Which solvable potential comes closest to a potential that changes its power in five dimensions?

In the continuum in five dimensions, H = −∇² + V(r) (ħ = 1, mass ½), with V(r) = 0.5r arctan(r). With n radial nodes, bound the levels (n = 0, ℓ = 0), (n = 0, ℓ = 1), (n = 0, ℓ = 2) and (n = 1, ℓ = 1) by pointwise comparison with solvable potentials. Errors, in brackets, are relative to the kinetic energy.

Bounds are rounded outwards (lower ones down, upper ones up). Errors and the gap come from the printed numbers.

Let U be V plus the centrifugal term. If U − W ≥ c everywhere, min–max puts each level above c plus W's level, and U − W ≤ c puts it below. Each c is proved in interval arithmetic, for rounded parameters. Only some of the forms tried are listed. On each side the last is the best, leaving aside any that barely improves on a simpler one. Errors are measured from the middle of the node count's interval.

For n = 0, ℓ = 0, U = 0.5r arctan(r) + 2/r², and a validated node count gives 2.3957 < E < 2.3958, with a kinetic energy near 0.935.
- The Coulomb form, W = s(s − 1)/r² − b/r, has the level −b²/(2n + 2s)². With s = 2 and b = 3.65: W = 2/r² − 3.65/r and U − W ≥ 2.9176, tightest at r ≈ 2.2. Adding −(3.65/4)² ≈ −0.8327 gives E ≥ 2.084 (33%).
- The Pöschl–Teller form, W = α²s(s − 1)/sinh²(αr) − α²b(b + 1) sech²(αr), has the level −α²(b − s − 2n)² if b > s + 2n. With α = 0.22, s = 1.92 and b = 9.19: W = 0.08549376/sinh²(0.22r) − 4.53247124 sech²(0.22r) and U − W ≥ 4.9402, tightest at r ≈ 1.4 and 3.3. Adding −(0.22·7.27)² ≈ −2.5581 gives E ≥ 2.382 (1.5%).
- From below, the search found no gain from moving s away from 2 in the Coulomb form.
- The oscillator form, W = s(s − 1)/r² + b²r², has the level b(4n + 2s + 1). With s = 2 and b = 0.39: W = 2/r² + 0.1521r² and U − W ≤ 0.5374, tightest at r ≈ 2.5. Adding 0.39·5 ≈ 1.9500 gives E ≤ 2.488 (9.9%).
- The trigonometric Rosen–Morse form, W = s(s − 1)α²/sin²(αr) − bα cot(αr), has the level −b²/(2n + 2s)² + α²(n + s)² inside a wall at π/α. With α = 0.43, s = 2.65 and b = 4.1: W = 0.80847525/sin²(0.43r) − 1.763 cot(0.43r) and U − W ≤ 1.7326, tightest at r ≈ 1.5 and 3.3. Adding 1.1395² − (4.1/5.3)² ≈ 0.7000 gives E ≤ 2.433 (4.0%).
- From above, the search found no gain from moving s away from 2 in the oscillator form.
The gap is 5.5%. This is how far the two best curves lie from U:
r | 0.96 | 1.6 | 2.4 | 3.3 | 4.4
probability inside r | 2% | 15% | 51% | 84% | 98%
Pöschl–Teller, below | 0.0449 | 0.0028 | 0.0099 | 0.0001 | 0.0576
trigonometric Rosen–Morse, above | 0.1932 | 0.0018 | 0.0177 | 0.0003 | 0.1498

For n = 0, ℓ = 1, U = 0.5r arctan(r) + 6/r², and a validated node count gives 3.13726 < E < 3.13727, with a kinetic energy near 1.19.
- Coulomb, with s = 3 and b = 6.27: W = 6/r² − 6.27/r and U − W ≥ 3.957, tightest at r ≈ 2.8. Adding −(6.27/6)² ≈ −1.092 gives E ≥ 2.86 (23%).
- Pöschl–Teller, with α = 0.18, s = 2.88 and b = 12.5: W = 0.17542656/sinh²(0.18r) − 5.4675 sech²(0.18r) and U − W ≥ 6.12609, tightest at r ≈ 1.9 and 3.8. Adding −(0.18·9.62)² ≈ −2.99844 gives E ≥ 3.1276 (0.81%).
- Oscillator, with s = 3 and b = 0.35: W = 6/r² + 0.1225r² and U − W ≤ 0.7744, tightest at r ≈ 3.2. Adding 0.35·7 ≈ 2.4500 gives E ≤ 3.225 (7.4%).
- Trigonometric Rosen–Morse, with α = 0.33, s = 3.92 and b = 7.06: W = 1.24651296/sin²(0.33r) − 2.3298 cot(0.33r) and U − W ≤ 2.2953, tightest at r ≈ 2.1 and 4.0. Adding 1.2936² − (7.06/7.84)² ≈ 0.8625 gives E ≤ 3.158 (1.7%).

For n = 0, ℓ = 2, U = 0.5r arctan(r) + 12/r², and a validated node count gives 3.81407 < E < 3.81408, with a kinetic energy near 1.42.
- Coulomb, with s = 4 and b = 9.29: W = 12/r² − 9.29/r and U − W ≥ 4.915, tightest at r ≈ 3.5. Adding −(9.29/8)² ≈ −1.349 gives E ≥ 3.56 (18%).
- Pöschl–Teller, with α = 0.15, s = 3.82 and b = 16.5: W = 0.242379/sinh²(0.15r) − 6.496875 sech²(0.15r) and U − W ≥ 7.42536, tightest at r ≈ 2.5 and 4.4. Adding −(0.15·12.68)² ≈ −3.61760 gives E ≥ 3.8077 (0.45%).
- Oscillator, with s = 4 and b = 0.322: W = 12/r² + 0.103684r² and U − W ≤ 0.9986, tightest at r ≈ 3.8. Adding 0.322·9 ≈ 2.8980 gives E ≤ 3.897 (5.8%).
- Trigonometric Rosen–Morse, with α = 0.28, s = 5.09 and b = 9.73: W = 1.63213904/sin²(0.28r) − 2.7244 cot(0.28r) and U − W ≤ 2.71, tightest at r ≈ 2.6 and 4.5. Adding 1.4252² − (9.73/10.18)² ≈ 1.1176 gives E ≤ 3.828 (0.98%).

For n = 1, ℓ = 1, U = 0.5r arctan(r) + 6/r², and a validated node count gives 4.3097 < E < 4.3098, with a kinetic energy near 1.59.
- Coulomb, with s = 3 and b = 9.21: W = 6/r² − 9.21/r and U − W ≥ 4.892, tightest at r ≈ 3.4. Adding −(9.21/8)² ≈ −1.325 gives E ≥ 3.56 (47%).
- Pöschl–Teller, with α = 0.15, s = 2.84 and b = 16.9: W = 0.117576/sinh²(0.15r) − 6.806475 sech²(0.15r) and U − W ≥ 7.56, tightest at r ≈ 5.1. Adding −(0.15·12.06)² ≈ −3.2725 gives E ≥ 4.287 (1.4%).
- Oscillator, with s = 3 and b = 0.301: W = 6/r² + 0.090601r² and U − W ≤ 1.211, tightest at r ≈ 4.3. Adding 0.301·11 ≈ 3.311 gives E ≤ 4.53 (14%).
- Trigonometric Rosen–Morse, with α = 0.29, s = 4.09 and b = 8.66: W = 1.06286421/sin²(0.29r) − 2.5114 cot(0.29r) and U − W ≤ 2.9034, tightest at r ≈ 1.9 and 5.2. Adding 1.4761² − (8.66/10.18)² ≈ 1.4552 gives E ≤ 4.359 (3.1%).

By these comparisons, the step from (n = 0, ℓ = 2) up to (n = 1, ℓ = 1) is between 0.459 and 0.552, which proves their order.